The vertical doublet–quartet gap of BGe, by partitioning

BGe has a bond of 1.99 Å, with z pointing from B to Ge. Ĥ is the Coulomb Hamiltonian of 7 electrons (30 more are frozen) in 8 orbitals: 8σ² 9σ² 10σ¹ 4π² of Hartree–Fock (ROHF) in cc-pVTZ, and the 3 virtual combinations closest to the STO-3G space. Its rounded integrals define a finite-basis problem, not the continuum one. Energies are in mEh, with totals counted from E(ROHF) = −2099.964 Eh. The spin-averaged Fock levels are 8σ −673 (62% on Ge), 9σ −413 (72% on Ge), 10σ −154 (87% on B), 4π −140 (54% on Ge), 5π 197 (54% on B) and 11σ 478 (54% on Ge). Percentages are uncertified weights of orbitals on atoms and, below, of vectors in excitations i → a of the ROHF determinant (only the largest are listed). The active orbitals are then relaxed to minimize the mean energy of the two states below (CASSCF), and keep their names.

Bound G = E(quartet) − E(doublet) between the lowest states of each spin in these orbitals (labels in C₂v), from growing sets of perturbatively selected configurations. Bounds are rounded outwards. Widths are taken from the printed bounds; other table entries, intermediate steps and diagnostics use unrounded values.

As an exception, the bounds on G come from the printed bounds on the two energies. The Ritz bound U is rounded up.

Each set starts from the heaviest configuration in its spin's lowest state, as found by an untimed diagonalization. The kept configurations give a Ritz bound U, with residual r. Replacing Ĥ's block among the others by anything smaller gives a lower bound, as a small Schur complement. Two choices are a flat floor q, and a scaled diagonal U + κ(D − U), with D each configuration's mean energy. The best q and κ are found from that whole block, and proved by Cholesky factorizations. For small r, the scaled bound is usually about U − e₂/κ, where e₂ = Σr²/(D − U) is the second-order correction.

The doublet (588 ²B₁ states) starts from 10σ → 4π. Left outside is a state that is 81% 4π → 10σ, too low for a useful κ. With a residual norm of 319.07 and q = 21, the flat bound is 79.69 − √(58.69² + 319.07²) ≈ −244.8.
kept | ms | U | ‖r‖ | q | flat bound | e₂ | κ | scaled bound | state that limits κ
1 | 110 | 138.4 | 319 | 21 | −244.8 | – | – | – | 81% 4π → 10σ
6 | 170 | 68.0 | 276 | 130 | −193.3 | 143 | 0.18 | −173.8 | 46% 10σ → 5π
16 | 180 | 21.1 | 211 | 139 | −162.0 | 54.8 | 0.34 | −108.7 | 53% 10σ → 5π
50 | 140 | −10.8 | 148 | 139 | −211.8 | 20.2 | 0.40 | −77.4 | 51% 10σ → 5π
124 | 160 | −23.9 | 99.7 | 139 | −227.6 | 8.24 | 0.41 | −62.0 | 50% 10σ → 5π
265 | 290 | −31.1 | 43.6 | 155 | −201.0 | 1.23 | 0.48 | −34.1 | 58% 10σ → 5π
With 124 kept, the scaled bound is 29 under the uncertified −32.504, and the flat one 200. Plain U − e₂ is no bound: with 50 kept it gives −31.0, above that −32.504.

The quartet (352 ⁴A₂ states) starts from ROHF's occupations. Its largest second-order terms are 13.2 (4π² → 5π²), 10.7 (9σ 4π → 5π 11σ) and 9.30 (9σ 4π → 10σ 5π). With a residual norm of 224.40 and q = 52, the flat bound is 28.22 − √(23.78² + 224.40²) ≈ −197.5.
kept | ms | U | ‖r‖ | q | flat bound | e₂ | κ | scaled bound | state that limits κ
1 | 44 | 4.5 | 224 | 52 | −197.5 | 78.2 | 0.15 | −173.0 | 54% 9σ → 10σ
4 | 42 | −13.4 | 195 | 71 | −198.4 | 49.9 | 0.30 | −141.9 | 50% 9σ → 10σ
16 | 37 | −24.4 | 176 | 72 | −193.0 | 37.4 | 0.32 | −131.5 | 50% 9σ → 10σ
37 | 40 | −46.0 | 117 | 76 | −155.9 | 14.7 | 0.44 | −80.1 | 86% 4π → 5π
78 | 51 | −58.3 | 65.2 | 343 | −71.3 | 3.27 | 0.61 | −64.4 | 23% 9σ² → 5π²
161 | 84 | −60.4 | 42.3 | 367 | −65.3 | 1.26 | 0.69 | −62.4 | 34% 9σ² → 4π 5π
With 78 kept, the scaled bound is 2.6 under the uncertified −61.753, and the flat one 9.5. Plain U − e₂ is no bound: with 37 kept it gives −60.7, above that −61.753. Ignoring the signs outside the kept 78, as Gershgorin's discs do, would cut κ from 0.61 to −0.14.

Factorizations show that no other symmetry of either spin in this space falls below its bound. Row by row, with the better lower bound, G lies in [−311.4, 249.3], [−209.9, 160.4], [−152.6, 84.3], [−69.3, 31.4], [−40.5, 3.7] and [−31.3, −26.3]. The last is [−0.86, −0.71] eV, with a width of 17% of the uncertified |G| = 29.25 mEh. In this space the quartet is lower, as row 6 is the first to show.

Varying B–Ge, with new orbitals and about 45% kept:
B–Ge | doublet | energy | quartet | energy | G
1.70 Å | ²B₁, 54% 10σ → 4π | [−11.2, −9.5] | ⁴A₂, 91% ROHF's occupations | [−21.1, −19.6] | [−11.6, −8.4]
1.99 Å | ²B₁, 61% 10σ → 4π | [−34.1, −31.1] | ⁴A₂, 89% ROHF's occupations | [−62.4, −60.4] | [−31.3, −26.3]
2.30 Å | ²A₂, 88% ROHF's occupations | [−19.9, −17.6] | ⁴A₂, 86% ROHF's occupations | [−50.1, −47.6] | [−32.5, −27.7]
2.70 Å | ²B₂, 68% 4π → 10σ | [−44.8, 1.5] | ⁴A₂, 75% ROHF's occupations | [−21.7, −14.4] | [−23.2, 30.4]
3.20 Å | ²B₂, 49% 4π → 11σ | [−78.9, 31.0] | ⁴A₂, 69% ROHF's occupations | [−44.9, 13.8] | [−75.9, 92.7]